An acceptor in a spherical valence band in an exchange field

The Luttinger parameters are γ₁ = 1 and γ₂ = γ₃ = 0.4. With spin-3/2 matrices J, in effective atomic units, H = p² − 0.4(p·J)² − J_z − 1/r. Enclose E, the lowest level with F_z = L_z + J_z = 5/2 and odd parity, in the 3D continuum.

Bounds are rounded outwards (lower ones down, upper ones up). Gaps and percentages come from the printed numbers.

The bands' inverse masses are 0.2 and 1.8. At p = 0 the states J_z = 3/2, 1/2, −1/2, −3/2 have energies −1.5, −0.5, 0.5 and 1.5, so the lowest edge is E₀ = −1.5. The kinetic energy is ½p·Gp for a 12×12 matrix G, whose symmetric choice has eigenvalues −0.6 (×4), 1.4 (×6) and 3 (×2). The momenta commute, so 0.8iε_abc J_c can be added to G_ab for free, which makes them 0.2 (×10) and 5 (×2).

The kinetic energy is at least 0.1p², and the sector's lowest Coulomb level has n = 2, so E ≥ −1/(2·0.2·2²) − 1.5 ≥ −2.1250. From above, the trial function r e^(−λr) with nℓ, m, spin = 2p, 1, 3/2 has ⟨H⟩ = 0.58λ² − 0.5λ − 1.5, and λ = 0.43 gives E ≤ −1.6077.

To prove E ≥ ε, show that H − ε has no negative eigenvalue. For a share t of the kinetic energy, write H − ε = [t(p² + λ²)/2 − 1/r] + W. The bracket is diagonal in the Sturmians, which are Coulomb functions with the common exponent λ and ⟨1/r⟩ = 1. Its entries are tλn − 1, with n = radial nodes + ℓ + 1, so only the first few are negative. W is a sum of squares ‖Xψ‖². Projecting each Xψ on a few Sturmians can only lower it, and leaves a finite matrix (Bazley–Fox).

Take t = 0.19, λ = 1.95 and ε = −1.8613, so that W = ½p·(G − 0.19)p + diag(0.0000625, 1.0000625, 2.0000625, 3.0000625). Drop the last term, which is positive. Let c₁ to c₆ be ψ's coefficients on (nℓ, m, spin) = (2p, 1, 3/2), (3p, 1, 3/2), (4p, 1, 3/2), (4f, 3, −1/2), (4f, 2, 1/2), (4f, 1, 3/2). The bracket is nonnegative on all others, and on these it gives
  −0.259c₁² + 0.1115c₂² + 0.482c₃² + 0.482c₄² + 0.482c₅² + 0.482c₆².
Projected on n ≤ 3, the term in p·(G − t)p adds
  1.577(c₁ + 0.002060c₂ − 0.3149c₃ + (45√3/91)c₄ − (45√2/91)c₅ + (9√15/91)c₆)²
  + 0.009743(c₂ + (√10/5)c₃ − (16√3/97)c₄ + (16√2/97)c₅ − 0.1278c₆)²
  + 0.004875(c₃)²
  + 0.02669(c₄ − 0.3690c₅ + 0.2021c₆)²
  + 0.01903(c₅ − 0.1268c₆)²
  + 0.01564(c₆)².
The sum has the diagonal 1.32, 0.121, 0.647, 1.67, 1.28, 0.731. Eliminating c₆ down to c₁ gives the pivots 0.731, 1.03, 0.881, 0.520, 0.121, 0.030. With no negative pivots, E ≥ −1.8613.

Now every square is projected on n ≤ N + 1 and ℓ ≤ max ℓ + 1. The upper bound is Rayleigh–Ritz's on n ≤ N, with its own λ, and both are checked in interval arithmetic.
N | max ℓ | functions | λ | t | lower | upper | gap/binding | seconds, given λ
2 | 1 | 1 | 1.9 | 0.19 | −1.86 | −1.607 | 1.8 | 0.07
3 | 2 | 2 | 1.5 | 0.198 | −1.739 | −1.607 | 0.92 | 0.1
4 | 3 | 6 | 1.4 | 0.18 | −1.685 | −1.628 | 0.40 | 0.1
6 | 5 | 18 | 1.2 | 0.19 | −1.6481 | −1.6394 | 0.061 | 0.1
8 | 6 | 34 | 1.2 | 0.19 | −1.64395 | −1.6418 | 0.015 | 0.1
11 | 7 | 74 | 1.2 | 0.19 | −1.64337 | −1.64307 | 0.0021 | 0.1
15 | 8 | 122 | 1.2 | 0.19 | −1.643248 | −1.643143 | 7.3e-4 | 0.2
21 | 9 | 242 | 1.2 | 0.19 | −1.6432290 | −1.6432168 | 8.5e-5 | 0.3
29 | 11 | 442 | 1.2 | 0.19 | −1.64322293 | −1.64322193 | 7.0e-6 | 0.8
37 | 13 | 698 | 2.5 | 0.045 | −1.643222282 | −1.643222228 | 3.8e-7 | 2
The binding energy obeys 0.143222228 ≤ E₀ − E ≤ 0.143222282, and relative gaps use its lower end. The earlier lower bounds fall short of the best upper one by 336% (heaviest mass) and 152% (the worked projection).

Keeping only the lowest angular momenta, at N = 21 and the same λ, with t searched afresh:
max ℓ | its weight in ψ at N = 37 (uncertified) | lower | upper
1 | 0.7718 | none found | −1.607
3 | 0.2011 | −1.672 | −1.6351
5 | 0.0248 | −1.6447 | −1.64229
7 | 0.0021 | −1.643309 | −1.643147

The best Ritz function's moments (uncertified), with the first trial's in brackets, are ⟨1/r⟩ ≈ 0.344 (0.215), ⟨r⟩ ≈ 3.95 (5.81), ⟨p²⟩ ≈ 0.725 (0.185), ⟨J_z⟩ ≈ 1.47 (1.50) and ⟨J_z²⟩ ≈ 2.20 (2.25).

Other levels, bounded the same way:
sector | level | lower | upper | level − E ≥ | ≤
F_z = 3/2, even | 1 | −2.55222 | −2.55202 | −0.90900 | −0.90879
F_z = 1/2, even | 1 | −1.87808 | −1.87738 | −0.23486 | −0.23415
F_z = 3/2, odd | 1 | −1.86941 | −1.86937 | −0.22619 | −0.22614

Varying the coefficient of −J_z:
coefficient of −J_z | E₀ | binding at least | at most
0 | 0 | 0.32864 | 0.32866
0.5 | −0.75 | 0.17346 | 0.17347
1 | −1.5 | 0.14322 | 0.14323
2 | −3 | 0.12998 | 0.12999
4 | −6 | 0.12447 | 0.12448